# Superexchange as a rigorous lower bound: the π and unpaired electrons of the triplet CC([N])=S

The triplet C₂H₃NS (SMILES CC([N])=S, with its heavy atoms numbered from the left). Its heavy atoms lie in the xy plane. Bond lengths in Å: C2–N 1.22. We keep 4 electrons in 4 atom-centred combinations of ROHF/cc-pVDZ orbitals of the triplet, and freeze the other 34. They are 1 = pz(C2), 2 = pz(N), 3 = pz(S), 4 = p(N). Only the Coulomb integrals (pp|qq) and the larger exchange integrals (pq|pq) are kept, and the mean field of the others is included in h.

H = Σ h_pq E_pq + ½ Σ (pq|rs) (E_pq E_rs − δ_qr E_ps), where E_pq = a†_p↑ a_q↑ + a†_p↓ a_q↓. It is defined by these rounded integrals, in units of 5 millihartree, with h_pq = h_qp and (pq|rs) = (qp|rs) = (rs|pq). Any others are zero.
h11 = −281, h22 = −331, h33 = −225, h44 = −327, h12 = −38, h13 = −17, h23 = 3
(11|11) = 127, (11|22) = 75, (11|33) = 53, (11|44) = 72, (22|22) = 145, (22|33) = 39, (22|44) = 119, (33|33) = 97, (33|44) = 43, (44|44) = 121
(24|24) = 6

Proved bounds are rounded outwards, and the gaps between them come from the printed numbers. Means, estimates and other approximate numbers below are rounded one at a time, so a list of them can miss its exact total in the last digit, and one that shows as zero may just be small. The bounds and gains that are used to compare choices come from unrounded coefficients, so a proof with rounded ones can differ from them. Choices that are combined are tuned again together, so their gains do not simply add.

The aim is to bound the lowest energy E of 4 electrons from below, starting from the limit of weak hopping. Write n_p = E_pp, T_pq = E_pq + E_qp and S_p for the spin in orbital p, with numbers in place of subscripts, as in T12.

## Charges, spins and hops

An exchange integral K = (pq|pq) contributes −2K S_p·S_q − ½ K n_p n_q, and also moves a pair between the occupations (n_p, n_q) = (2, 0) and (0, 2) with the amplitude K. Adding K to the energy of each of those two makes that pair hopping a square. Dropping these squares leaves
H ≥ D − 38 T12 − 17 T13 + 3 T23 − 12 S2·S4,
where D depends only on the occupations. It is Σ h_pp n_p, plus (pp|pp) for each doubly occupied orbital, plus ((pp|qq) − ½ K) n_p n_q for each p < q, less K where they hold (2, 0) or (0, 2).

Writing the occupations of orbitals 1 to 4 in a row, D is lowest for 1111, where it is −766. If the hops t T_pq between two singly occupied orbitals lead to occupations that are higher by Δ and Δ′, second-order perturbation theory lowers their singlet by J ≈ 2t²/Δ + 2t²/Δ′. That is Anderson's superexchange, which is an estimate and not a bound.

| hop | t | rise in D | estimated J |
| --- | --- | --- | --- |
| T12 | −38 | 72 (to 2011), 50 (to 0211) | 97.87 |
| T13 | −17 | 83 (to 2101), 35 (to 0121) | 23.48 |
| T23 | 3 | 95 (to 1201), 69 (to 1021) | 0.45 |

## A trial state

H is small enough to diagonalize numerically, so we use the ground state to choose the total spin and up to six ways to pair the spins. Start from a spin state Φ with the occupations 1111, creating the electrons in the order of their orbitals. A bracket [pq] means that the spins of p and q are ↑↓ − ↓↑, and any other lone spin is up. Then mix in the hops, with amplitudes that are tuned between 0 and twice the estimate −t/Δ, and rounded:
Φ = 5[12] + [13] + [14]
X = 0.49 E12 + 0.59 E21 + 0.24 E13 + 0.4 E31 − 0.03 E23 − 0.09 E32
ψ = (1 + X + X²/2) Φ
Summing exactly over its determinants gives, for the main couplings and hops,
⟨S1·S2⟩ ≈ −0.47, ⟨S1·S3⟩ ≈ −0.11, ⟨S2·S4⟩ ≈ 0.08
⟨T12⟩ ≈ 1.73, ⟨T13⟩ ≈ 0.55
The hops contribute −75.00 to its energy and the rest of H −747.16, both rounded up, so E ≤ −822.16.

## Completing the square on each hop

When orbitals p and q hold two electrons, T_pq connects only their singlet |s⟩ to |20⟩ and |02⟩, each with the amplitude √2. For any α, α′ > 0 take the vectors x = α|20⟩ + √2 t|s⟩ and y = α′|02⟩ + √2 t|s⟩. The nonnegative operator xx†/α + yy†/α′ is then that part of t T_pq, plus α|20⟩⟨20| + α′|02⟩⟨02| + J|s⟩⟨s|. When they hold one or three electrons, T_pq has the eigenvalues ±1, so t T_pq + |t| ≥ 0. Altogether,
t T_pq ≥ −F(n_p, n_q) − J |s⟩⟨s|, with J = 2t²/α + 2t²/α′,
where F(2, 0) = α, F(0, 2) = α′, F = |t| when n_p + n_q is odd, and F = 0 otherwise. On singly occupied orbitals |s⟩⟨s| = ¼ − S_p·S_q.

A larger α gives a smaller J, but it is taken from the energy of the ionic occupations, which mustn't sink below the rest. So α can be about Δ, less |t| for each other hop that the transfer leaves with an odd number of electrons, plus the spin energy that the transfer destroys. Occupations with two transfers limit the sum of two α, and at a fixed sum, Σ t²/α is least with each α in proportion to |t|. These values were tuned numerically, and each J is rounded up. To allow for rounding, the tuning for a proof keeps 1.5 millihartree to spare on all the occupations but those of Φ.

| hop | Σ of the sizes of the other hops at its ends | α | α′ | J |
| --- | --- | --- | --- | --- |
| T12 | 20 | 112 | 87 | 58.99 |
| T13 | 41 | 40 | 31 | 33.1 |
| T23 | 55 | 112 | 86 | 0.38 |

Now H is at least D − Σ F plus spin terms. These are −J/4 for each hop whose orbitals are both singly occupied, and the Heisenberg model
58.99 S1·S2 + 33.1 S1·S3 + 0.38 S2·S3 − 12 S2·S4

## Bounding the spins

Each S_p·S_q lies between −¾ and ¼, which gives about −72.35. But a spin can't satisfy all its couplings at once, so split the model into clusters and bound each whole. Three spins with the couplings a, b and c have their lowest doublet at −(a + b + c)/4 − ½ √(a² + b² + c² − ab − bc − ca), because adding (a + b + c)/4 leaves an operator whose square is constant on doublets. The formula for three spins also gives the lowest singlet of four spins, with a, b, c = J12 + J34, J13 + J24, J14 + J23 in terms of their couplings. Every level of four spins that isn't a singlet appears among the four states with one spin down.

- 58.99 S1·S2 + 33.1 S1·S3 + 0.38 S2·S3 − 12 S2·S4 has a, b, c = 58.99, 21.1, 0.38, so the lowest singlet is near −45.86, the lowest state with one spin down near −49.94 and the state with all spins up near 20.12. It is at least −49.95.

With −J/4 for each hop between lone spins, summed and rounded down, the spin terms in 1111 are at least −49.95 − 23.12 = −73.07.

## Checking the occupations

An empty or doubly occupied orbital has no spin, so it drops out of its clusters, and what is left of each is bounded in the same way, rounding down. What remains is a classical problem: to find the lowest total among the 19 ways to occupy the orbitals. The closest contenders are these.

| occupations | D − D(1111) | Σ F | spin terms, at least | total |
| --- | --- | --- | --- | --- |
| 1111 | 0 | 0 | −73.07 | −73.07 |
| 1012 | 4 | 41 | −33.11 | −70.11 |
| 0022 | 46 | 117 | 0 | −71 |
| 0220 | 46 | 118 | 0 | −72 |
| 1021 | 69 | 141 | 0 | −72 |
| 2002 | 80 | 152 | 0 | −72 |
| 1201 | 95 | 167 | 0 | −72 |

The other 12 have totals of at least −60. Hence E ≥ −766 − 73.07 = −839.07.

The lower bound is at most 16.91 below the upper bound. Evaluating each nonnegative part in ψ shows where that slack lies.

| part | slack |
| --- | --- |
| the squares for T12 | 1.12 |
| the squares for T13 | 6.28 |
| the squares for T23 | 2.73 |
| the squares for pair hopping | 0.00 |
| the bounds on the spin terms | 0.79 |
| occupations whose total isn't the lowest | 5.98 |
| rounding of the total and of the rows above | 0.01 |

## Letting α depend on the other orbitals

A transfer can cost much less once other electrons have moved, and a single α has to respect the cheapest case. The least rise in D for each of the main hops between lone spins, first from 1111 and then from any occupations with one electron at each of its ends, is: T12, 50 and −14; T13, 35 and 28; T23, 69 and 12.

The other orbitals' occupations commute with T_pq, so its squares may depend on them. When they differ from those in 1111, use other values β and β′ in place of α and α′. The singlet then costs 2t²/β + 2t²/β′, and any excess over J, rounded up, becomes F(1, 1).

With everything optimized again and nothing rounded, the bound would be about −838.68 without any β. From there, using β for one hop would gain (computed, not proved): T12, 9.87; T13, 4.48; T23, 0.00. Doing it for all of these would gain 10.16. A hop can help with others though not alone, so start from all of them, and leave out each in turn, smallest gain first, if nine tenths of that total remains. Do it for T12.

| hop | α | α′ | J | β, β′ and F(1, 1) |
| --- | --- | --- | --- | --- |
| T12 | 114 | 92 | 56.73 | 57, 55, 46.45 |
| T13 | 85 | 53 | 17.71 | none |
| T23 | 85 | 55 | 0.54 | none |

The clusters become
- 56.73 S1·S2 + 17.71 S1·S3 + 0.54 S2·S3 − 12 S2·S4 has a, b, c = 56.73, 5.71, 0.54, so the lowest singlet is near −42.64, the lowest state with one spin down near −44.59 and the state with all spins up near 15.75. It is at least −44.59.

With −J/4 for each hop between lone spins, summed and rounded down, the spin terms in 1111 are at least −44.59 − 18.75 = −63.34.

| occupations | D − D(1111) | Σ F | spin terms, at least | total |
| --- | --- | --- | --- | --- |
| 1111 | 0 | 0 | −63.34 | −63.34 |
| 0121 | 35 | 94 | −3 | −62 |
| 0220 and one more with the same numbers | 46 | 108 | 0 | −62 |
| 0211 | 50 | 112 | 0 | −62 |
| 1120 | 60 | 66.45 | −56.74 | −63.19 |
| 2011 | 72 | 134 | 0 | −62 |
| 2002 | 80 | 142 | 0 | −62 |
| 2200 | 108 | 170 | 0 | −62 |

The other 10 have totals of at least −54.72. Hence E ≥ −766 − 63.34 = −829.34.

The lower bound is at most 7.18 below the upper bound. Evaluating each nonnegative part in ψ shows where that slack lies.

| part | slack |
| --- | --- |
| the squares for T12 | 0.72 |
| the squares for T13 | 3.18 |
| the squares for T23 | 2.27 |
| the squares for pair hopping | 0.00 |
| the bounds on the spin terms | 0.02 |
| occupations whose total isn't the lowest | 0.98 |
| rounding of the total and of the rows above | 0.01 |

## Result

So −829.34 ≤ E ≤ −822.16 is proved for this Hamiltonian. The window is 7.18 wide (about 36 millihartree). Diagonalizing in floating point gives E ≈ −822.23, which isn't part of the proof.

# The same method for the π and unpaired electrons of the triplet CC([N])=S with its C2–N bond stretched to 1.35 Å

The triplet C₂H₃NS (SMILES CC([N])=S, with its heavy atoms numbered from the left), with its C2–N bond stretched from 1.22 to 1.35 Å. Its heavy atoms lie in the xy plane. We keep 4 electrons in 4 atom-centred combinations of ROHF/cc-pVDZ orbitals of the triplet, and freeze the other 34. They are 1 = pz(C2), 2 = pz(N), 3 = pz(S), 4 = p(N). Only the Coulomb integrals (pp|qq) and the larger exchange integrals (pq|pq) are kept, and the mean field of the others is included in h.

H = Σ h_pq E_pq + ½ Σ (pq|rs) (E_pq E_rs − δ_qr E_ps), where E_pq = a†_p↑ a_q↑ + a†_p↓ a_q↓. It is defined by these rounded integrals, in units of 5 millihartree, with h_pq = h_qp and (pq|rs) = (qp|rs) = (rs|pq). Any others are zero.
h11 = −270, h22 = −326, h33 = −221, h44 = −327, h12 = −30, h13 = −17, h23 = 2
(11|11) = 124, (11|22) = 70, (11|33) = 52, (11|44) = 67, (22|22) = 140, (22|33) = 37, (22|44) = 121, (33|33) = 97, (33|44) = 40, (44|44) = 129
(24|24) = 7

The aim is to bound the lowest energy E of 4 electrons from below, starting from the limit of weak hopping.

## Charges, spins and hops

An exchange integral K = (pq|pq) contributes −2K S_p·S_q − ½ K n_p n_q, and also moves a pair between the occupations (n_p, n_q) = (2, 0) and (0, 2) with the amplitude K. Adding K to the energy of each of those two makes that pair hopping a square. Dropping these squares leaves
H ≥ D − 30 T12 − 17 T13 + 2 T23 − 14 S2·S4,
where D depends only on the occupations. It is Σ h_pp n_p, plus (pp|pp) for each doubly occupied orbital, plus ((pp|qq) − ½ K) n_p n_q for each p < q, less K where they hold (2, 0) or (0, 2).

Writing the occupations of orbitals 1 to 4 in a row, D is lowest for 1111, where it is −760.5.

| hop | t | rise in D | estimated J |
| --- | --- | --- | --- |
| T12 | −30 | 74.5 (to 2011), 49.5 (to 0211) | 60.52 |
| T13 | −17 | 83 (to 2101), 34 (to 0121) | 23.96 |
| T23 | 2 | 93.5 (to 1201), 69.5 (to 1021) | 0.20 |

## A trial state

H is small enough to diagonalize numerically, so we use the ground state to choose the total spin and up to six ways to pair the spins. Start from a spin state Φ with the occupations 1111, creating the electrons in the order of their orbitals. A bracket [pq] means that the spins of p and q are ↑↓ − ↓↑, and any other lone spin is up. Then mix in the hops, with amplitudes that are tuned between 0 and twice the estimate −t/Δ, and rounded:
Φ = 10[12] + 3[13] + 2[14]
X = 0.39 E12 + 0.49 E21 + 0.24 E13 + 0.4 E31 − 0.02 E23 − 0.02 E32
ψ = (1 + X + X²/2) Φ
Summing exactly over its determinants gives, for the main couplings and hops,
⟨S1·S2⟩ ≈ −0.46, ⟨S1·S3⟩ ≈ −0.16, ⟨S2·S4⟩ ≈ 0.11
⟨T12⟩ ≈ 1.60, ⟨T13⟩ ≈ 0.70
The hops contribute −59.845 to its energy and the rest of H −743.525, both rounded up, so E ≤ −803.37.

## Completing the square on each hop

These values were tuned numerically, and each J is rounded up.

| hop | Σ of the sizes of the other hops at its ends | α | α′ | J |
| --- | --- | --- | --- | --- |
| T12 | 19 | 93 | 69 | 45.45 |
| T13 | 32 | 45 | 34 | 29.85 |
| T23 | 47 | 64 | 64 | 0.25 |

Now H is at least D − Σ F plus spin terms. These are −J/4 for each hop whose orbitals are both singly occupied, and the Heisenberg model
45.45 S1·S2 + 29.85 S1·S3 + 0.25 S2·S3 − 14 S2·S4

## Bounding the spins

Each S_p·S_q lies between −¾ and ¼, which gives about −60.16. But a spin can't satisfy all its couplings at once, so split the model into clusters and bound each whole.

- 45.45 S1·S2 + 29.85 S1·S3 + 0.25 S2·S3 − 14 S2·S4 has a, b, c = 45.45, 15.85, 0.25, so the lowest singlet is near −35.27, the lowest state with one spin down near −40.72 and the state with all spins up near 15.39. It is at least −40.72.

With −J/4 for each hop between lone spins, summed and rounded down, the spin terms in 1111 are at least −40.72 − 18.89 = −59.61.

## Checking the occupations

What remains is a classical problem: to find the lowest total among the 19 ways to occupy the orbitals. The closest contenders are these.

| occupations | D − D(1111) | Σ F | spin terms, at least | total |
| --- | --- | --- | --- | --- |
| 1111 | 0 | 0 | −59.61 | −59.61 |
| 1012 | 3.5 | 32 | −29.86 | −58.36 |
| 0022 | 43.5 | 98 | 0 | −54.5 |
| 0220 | 44.5 | 103 | 0 | −58.5 |
| 2002 | 80.5 | 138 | 0 | −57.5 |

The other 14 have totals of at least −45.36. Hence E ≥ −760.5 − 59.61 = −820.11.

The lower bound is at most 16.74 below the upper bound.

| part | slack |
| --- | --- |
| the squares for T12 | 1.70 |
| the squares for T13 | 4.70 |
| the squares for T23 | 1.88 |
| the squares for pair hopping | 0.00 |
| the bounds on the spin terms | 0.60 |
| occupations whose total isn't the lowest | 7.86 |

## Letting α depend on the other orbitals

The least rise in D for each of the main hops between lone spins, first from 1111 and then from any occupations with one electron at each of its ends, is: T12, 49.5 and −23; T13, 34 and 28; T23, 69.5 and 3.

The other orbitals' occupations commute with T_pq, so its squares may depend on them. When they differ from those in 1111, use other values β and β′ in place of α and α′.

With everything optimized again and nothing rounded, the bound would be about −819.61 without any β. From there, using β for one hop would gain (computed, not proved): T12, 10.81; T13, 3.37; T23, 0.00. Doing it for all of these would gain 10.82. A hop can help with others though not alone, so start from all of them, and leave out each in turn, smallest gain first, if nine tenths of that total remains. Do it for T12.

| hop | α | α′ | J | β, β′ and F(1, 1) |
| --- | --- | --- | --- | --- |
| T12 | 103 | 78 | 40.56 | 33, 46, 53.12 |
| T13 | 95 | 46 | 18.65 | none |
| T23 | 58 | 45 | 0.32 | none |

The clusters become
- 40.56 S1·S2 + 18.65 S1·S3 + 0.32 S2·S3 − 14 S2·S4 has a, b, c = 40.56, 4.65, 0.32, so the lowest singlet is near −30.51, the lowest state with one spin down near −33.90 and the state with all spins up near 11.38. It is at least −33.91.

With −J/4 for each hop between lone spins, summed and rounded down, the spin terms in 1111 are at least −33.91 − 14.89 = −48.8.

| occupations | D − D(1111) | Σ F | spin terms, at least | total |
| --- | --- | --- | --- | --- |
| 1111 | 0 | 0 | −48.8 | −48.8 |
| 1012 | 3.5 | 32 | −18.66 | −47.16 |
| 0121 | 34 | 78 | −3.5 | −47.5 |
| 0022 | 43.5 | 91 | 0 | −47.5 |
| 0220 | 44.5 | 92 | 0 | −47.5 |
| 0211 | 49.5 | 97 | 0 | −47.5 |
| 2011 | 74.5 | 122 | 0 | −47.5 |
| 2002 | 80.5 | 128 | 0 | −47.5 |
| 2101 | 83 | 127 | −3.5 | −47.5 |
| 2200 | 105.5 | 153 | 0 | −47.5 |

The other 9 have totals of at least −45.18. Hence E ≥ −760.5 − 48.8 = −809.3.

The lower bound is at most 5.93 below the upper bound.

| part | slack |
| --- | --- |
| the squares for T12 | 0.81 |
| the squares for T13 | 2.51 |
| the squares for T23 | 1.65 |
| the squares for pair hopping | 0.00 |
| the bounds on the spin terms | 0.05 |
| occupations whose total isn't the lowest | 0.91 |

## Result

So −809.30 ≤ E ≤ −803.37 is proved for this Hamiltonian. The window is 5.93 wide (about 30 millihartree). Diagonalizing in floating point gives E ≈ −803.38, which isn't part of the proof.

# The same method for the π and unpaired electrons of the triplet CC([N])=S with its C2–N bond stretched to 2.15 Å

The triplet C₂H₃NS (SMILES CC([N])=S, with its heavy atoms numbered from the left), with its C2–N bond stretched from 1.22 to 2.15 Å. Its heavy atoms lie in the xy plane. Bond lengths in Å: C2–S 1.80. We keep 4 electrons in 4 atom-centred combinations of ROHF/cc-pVDZ orbitals of the triplet, and freeze the other 34. They are 1 = pz(C2), 2 = pz(S), 3 = pz(N), 4 = p(N). Only the Coulomb integrals (pp|qq) and the larger exchange integrals (pq|pq) are kept, and the mean field of the others is included in h.

H = Σ h_pq E_pq + ½ Σ (pq|rs) (E_pq E_rs − δ_qr E_ps), where E_pq = a†_p↑ a_q↑ + a†_p↓ a_q↓. It is defined by these rounded integrals, in units of 5 millihartree, with h_pq = h_qp and (pq|rs) = (qp|rs) = (rs|pq). Any others are zero.
h11 = −211, h22 = −208, h33 = −306, h44 = −306, h12 = −18, h13 = −7, h23 = 1
(11|11) = 121, (11|22) = 54, (11|33) = 46, (11|44) = 46, (22|22) = 94, (22|33) = 30, (22|44) = 31, (33|33) = 143, (33|44) = 128, (44|44) = 142
(34|34) = 7

The aim is to bound the lowest energy E of 4 electrons from below, starting from the limit of weak hopping.

## Charges, spins and hops

An exchange integral K = (pq|pq) contributes −2K S_p·S_q − ½ K n_p n_q, and also moves a pair between the occupations (n_p, n_q) = (2, 0) and (0, 2) with the amplitude K. Adding K to the energy of each of those two makes that pair hopping a square. Dropping these squares leaves
H ≥ D − 18 T12 − 7 T13 + T23 − 14 S3·S4,
where D depends only on the occupations. It is Σ h_pp n_p, plus (pp|pp) for each doubly occupied orbital, plus ((pp|qq) − ½ K) n_p n_q for each p < q, less K where they hold (2, 0) or (0, 2).

Writing the occupations of orbitals 1 to 4 in a row, D is lowest for 1111, where it is −699.5.

| hop | t | rise in D | estimated J |
| --- | --- | --- | --- |
| T12 | −18 | 95 (to 2011), 12 (to 0211) | 60.82 |
| T13 | −7 | 115.5 (to 2101), 56.5 (to 0121) | 2.58 |
| T23 | 1 | 76.5 (to 1201), 100.5 (to 1021) | 0.05 |

## A trial state

H is small enough to diagonalize numerically, so we use the ground state to choose the total spin and up to six ways to pair the spins. Start from a spin state Φ with the occupations 1111, creating the electrons in the order of their orbitals. A bracket [pq] means that the spins of p and q are ↑↓ − ↓↑, and any other lone spin is up. Then mix in the hops, with amplitudes that are tuned between 0 and twice the estimate −t/Δ, and rounded:
Φ = [12]
X = 0.19 E12 + 0.63 E21 + 0.08 E13 + 0.1 E31 − 0.03 E23
ψ = (1 + X + X²/2) Φ
Summing exactly over its determinants gives, for the main couplings and hops,
⟨S1·S2⟩ ≈ −0.48, ⟨S3·S4⟩ ≈ 0.25
⟨T12⟩ ≈ 1.69, ⟨T13⟩ ≈ 0.16
The hops contribute −31.43 to its energy and the rest of H −695.73, both rounded up, so E ≤ −727.16.

## Completing the square on each hop

These values were tuned numerically, and each J is rounded up.

| hop | Σ of the sizes of the other hops at its ends | α | α′ | J |
| --- | --- | --- | --- | --- |
| T12 | 8 | 110 | 32 | 26.15 |
| T13 | 19 | 26 | 21 | 8.44 |
| T23 | 25 | 24 | 27 | 0.16 |

Now H is at least D − Σ F plus spin terms. These are −J/4 for each hop whose orbitals are both singly occupied, and the Heisenberg model
26.15 S1·S2 + 8.44 S1·S3 + 0.16 S2·S3 − 14 S3·S4

## Bounding the spins

Each S_p·S_q lies between −¾ and ¼, which gives about −29.56. But a spin can't satisfy all its couplings at once, so split the model into clusters and bound each whole.

- 26.15 S1·S2 + 8.44 S1·S3 + 0.16 S2·S3 − 14 S3·S4 has a, b, c = 12.15, 8.44, 0.16, so the lowest singlet is near −10.50, the lowest state with one spin down near −23.61 and the state with all spins up near 5.19. It is at least −23.61.

With −J/4 for each hop between lone spins, summed and rounded down, the spin terms in 1111 are at least −23.61 − 8.69 = −32.3.

## Checking the occupations

What remains is a classical problem: to find the lowest total among the 19 ways to occupy the orbitals. The closest contenders are these.

| occupations | D − D(1111) | Σ F | spin terms, at least | total |
| --- | --- | --- | --- | --- |
| 1111 | 0 | 0 | −32.3 | −32.3 |
| 0211 | 12 | 40 | −3.5 | −31.5 |
| 0220 | 21.5 | 53 | 0 | −31.5 |
| 0202 | 24.5 | 56 | 0 | −31.5 |
| 2011 | 95 | 118 | −3.5 | −26.5 |
| 2002 | 105.5 | 136 | 0 | −30.5 |
| 2020 | 106.5 | 137 | 0 | −30.5 |

The other 12 have totals of at least −23.66. Hence E ≥ −699.5 − 32.3 = −731.8.

The lower bound is at most 4.64 below the upper bound.

| part | slack |
| --- | --- |
| the squares for T12 | 0.17 |
| the squares for T13 | 2.87 |
| the squares for T23 | 0.44 |
| the squares for pair hopping | 0.00 |
| the bounds on the spin terms | 0.29 |
| occupations whose total isn't the lowest | 0.85 |
| rounding of the total and of the rows above | 0.02 |

## Letting α depend on the other orbitals

The least rise in D for each of the main hops between lone spins, first from 1111 and then from any occupations with one electron at each of its ends, is: T12, 12 and 11; T13, 56.5 and −53; T23, 76.5 and −32.

The other orbitals' occupations commute with T_pq, so its squares may depend on them. When they differ from those in 1111, use other values β and β′ in place of α and α′.

With everything optimized again and nothing rounded, the bound would be about −731.44 without any β. From there, using β for one hop would gain (computed, not proved): T12, 0.80; T13, 1.32; T23, 0.01. Doing it for all of these would gain 1.34. A hop can help with others though not alone, so start from all of them, and leave out each in turn, smallest gain first, if nine tenths of that total remains. Do it for T13.

| hop | α | α′ | J | β, β′ and F(1, 1) |
| --- | --- | --- | --- | --- |
| T12 | 113 | 30 | 27.34 | none |
| T13 | 126 | 67 | 2.25 | 14, 13, 12.29 |
| T23 | 24 | 23 | 0.18 | none |

The clusters become
- 27.34 S1·S2 + 2.25 S1·S3 + 0.18 S2·S3 − 14 S3·S4 has a, b, c = 13.34, 2.25, 0.18, so the lowest singlet is near −10.07, the lowest state with one spin down near −24.03 and the state with all spins up near 3.94. It is at least −24.04.

With −J/4 for each hop between lone spins, summed and rounded down, the spin terms in 1111 are at least −24.04 − 7.45 = −31.49.

| occupations | D − D(1111) | Σ F | spin terms, at least | total |
| --- | --- | --- | --- | --- |
| 1111 | 0 | 0 | −31.49 | −31.49 |
| 1120 | 10.5 | 8 | −27.35 | −24.85 |
| 1102 | 11.5 | 8 | −27.35 | −23.85 |
| 0211 | 12 | 38 | −3.5 | −29.5 |
| 0202 | 24.5 | 54 | 0 | −29.5 |
| 0121 | 56.5 | 86 | 0 | −29.5 |
| 2011 | 95 | 121 | −3.5 | −29.5 |
| 2020 | 106.5 | 136 | 0 | −29.5 |
| 2101 | 115.5 | 145 | 0 | −29.5 |

The other 10 have totals of at least −21.5. Hence E ≥ −699.5 − 31.49 = −730.99.

The lower bound is at most 3.83 below the upper bound.

| part | slack |
| --- | --- |
| the squares for T12 | 0.36 |
| the squares for T13 | 2.12 |
| the squares for T23 | 0.45 |
| the squares for pair hopping | 0.00 |
| the bounds on the spin terms | 0.02 |
| occupations whose total isn't the lowest | 0.87 |
| rounding of the total and of the rows above | 0.01 |

## Result

So −730.99 ≤ E ≤ −727.16 is proved for this Hamiltonian. The window is 3.83 wide (about 19 millihartree). Diagonalizing in floating point gives E ≈ −727.18, which isn't part of the proof.